The ground-state spin of Ni₇Cu₂ as a 9-site fragment of the kagome lattice

Sites 1…7 are Ni²⁺ (s = 1); sites 8, 9 are Cu²⁺ (s = 1/2). H = Σ J Sᵢ·Sⱼ over 11 bonds (model values, cm⁻¹):
J = 40 on 6–8, 7–9
J = −20 on 8–9
J = 12 on 4–5, 4–6, 5–7
J = −4 on 1–2, 1–3, 2–3, 3–4, 3–5
Without diagonalizing, which total spin from 0 to 8 has the least energy E(S)? M is the total Sᶻ.

Bounds are rounded outwards (lower ones down, upper ones up) unless marked “about”. Differences and the percentage come from the printed bounds.

Lieb–Mattis fails on the loop 3–4–5–3, with its 1 antiferromagnetic bond. A best collinear state turns 4, 7, 8 down and frustrates 3–4, 8–9, for an energy −101 + 2×9 = −83 and |M| = 3.

S(A) sums the spins on the sites A, and a ⊗ b → c gives the sizes of two spins and of their sum. In a coupled state Sᵢ acts as gᵢS(A) (projection theorem), with g = 1 at first. Joining A to B adds the energy K times the product S(A)·S(B), where K = Σ J gᵢgⱼ over the bonds between them:
  Align S(1,2,3) to 3: g = 1/3, inner bonds −3×4×1 = −12.
  S₆ with S₈, 1 ⊗ 1/2 → 1/2: product (0.75 − 2 − 0.75)/2 = −1, K = 40, energy −40; g scales by (2 − 1)/0.75 = 4/3 and −1/3.
  S₄ with S(6,8), 1 ⊗ 1/2 → 1/2: product (0.75 − 2 − 0.75)/2 = −1, K = 12×(4/3) = 16, energy −16; g scales by (2 − 1)/0.75 = 4/3 and −1/3.
  S(4,6,8) with S₅, 1/2 ⊗ 1 → 1/2: product (0.75 − 0.75 − 2)/2 = −1, K = 12×(4/3) = 16, energy −16; g scales by (0.75 − 1)/0.75 = −1/3 and 4/3.
  S(4,5,6,8) with S₉, 1/2 ⊗ 1/2 → 1: product (2 − 0.75 − 0.75)/2 = 0.25, K = −20×(−1/27) = 20/27, energy 5/27; g scales by 1/2 and 1/2.
  S(4,5,6,8,9) with S₇, 1 ⊗ 1 → 0: product (0 − 2 − 2)/2 = −2, K = 12×(2/3) + 40×(1/2) = 28, energy −56.
So min E ≤ −12 − 40 − 2×16 + 5/27 − 56 = −3775/27, with S = 3 carried by S(1,2,3). A matrix-product state certifies E(3) ≤ −141.66. Any sector with a lower bound above that is out.

Split H − 30M into solvable pieces, whose minima add up to a lower bound. M′ is a piece's own M:
  −4 S₁·S₂ is least at 1 ⊗ 1 → 2: 4×(−1) = −4
  −4 S₁·S₃ is least at 1 ⊗ 1 → 2: 4×(−1) = −4; likewise S₂·S₃
  −4 S₃·S₄ is least at 1 ⊗ 1 → 2: 4×(−1) = −4; likewise S₃·S₅
  12 S₄·S₅ − 12M′ is least at 1 ⊗ 1 → 0: 12×(−2) − 12×0 = −24
  28 S₆·S₈ − 12M′ is least at 1 ⊗ 1/2 → 1/2: 28×(−1) − 12×(1/2) = −34; likewise S₇·S₉
  −20 S₈·S₉ is least at 1/2 ⊗ 1/2 → 1: 20×(−0.25) = −5
  12 S₆·S(4,8) − 18M′ is least at 1 ⊗ 3/2 → 1/2: 12×(−2.5) − 18×(1/2) = −39; likewise S₇·S(5,9)
Bonds in several pieces get their full J: 28 + 12 = 40 on 6–8 (and bonds equivalent by symmetry). The pieces' fields total 0 on 1, 2, 3; 18 + 12 = 30 on 4…9. The field missing on single spins costs at most 3×30×1 = 90. The sum is −4 − 2×4 − 2×4 − 24 − 2×34 − 5 − 2×39 − 90 = −285, so at M = S, E(S) ≥ −285 + 30S. That reaches −141.66 at S ≈ 4.78, and excludes S ≥ 5.

A moment bound minimizes ⟨H⟩ requiring only ⟨O†O⟩ ≥ 0 for spin polynomials O of a given degree (at degree 3, scalars and vectors on connected sites), and that S² acts as S(S+1) in the moments used. Optimality adds two facts about a sector's lowest state: ⟨[H, Sᵢ·Sⱼ×Sₖ]⟩ = 0, and ⟨[O, [H, O]]⟩ ≥ 0 for O = Σ c Sᵢ·Sⱼ. Certified bounds on E(S) (costs are for S = 3), with a dash where one wasn't run:
S | multiplets | degree 1 (17 moments, <0.1 s) ≥ | degree 2 (235, 0.1 s) ≥ | + optimality (235, 0.3 s) ≥ | + degree 3 (599, 0.6 s) ≥ | trial ≤
0 | 127 | −158.83 | −118.07 | – | – | –
1 | 323 | −165.07 | −122.76 | – | – | –
2 | 385 | −173.38 | −131.46 | −131.22 | −130.21 | −129.80
3 | 322 | −184.44 | −141.90 | −141.82 | −141.68 | −141.66
4 | 203 | −193.40 | −132.66 | −132.45 | −131.75 | −131.61
5 | 97 | −190.00 | −111.40 | – | – | –
The spins not listed are already excluded.

Degree 1 removes none; degree 2 removes S = 0, 1, 2 and 4. E(3) is enclosed to 0.02 cm⁻¹ (0.014% of 141.66). So the ground state has S = 3, as the collinear state suggests. The lowest level of another spin lies between −131.75 + 141.66 = 9.91 and −131.61 + 141.68 = 10.07 cm⁻¹ higher. In H − hM, no higher spin crosses before h = 9.91 cm⁻¹, about 11 T at g = 2 (0.9337 cm⁻¹ per tesla).

Uncertified mean ⟨Sᶻᵢ⟩ at M = S = 3 in the last relaxation (trial state in brackets): 1.00 (1.00) on {1,2}, 1.00 (1.00) on {3}, 0.06 (0.06) on {4,5}, −0.08 (−0.08) on {6,7}, 0.02 (0.02) on {8,9}.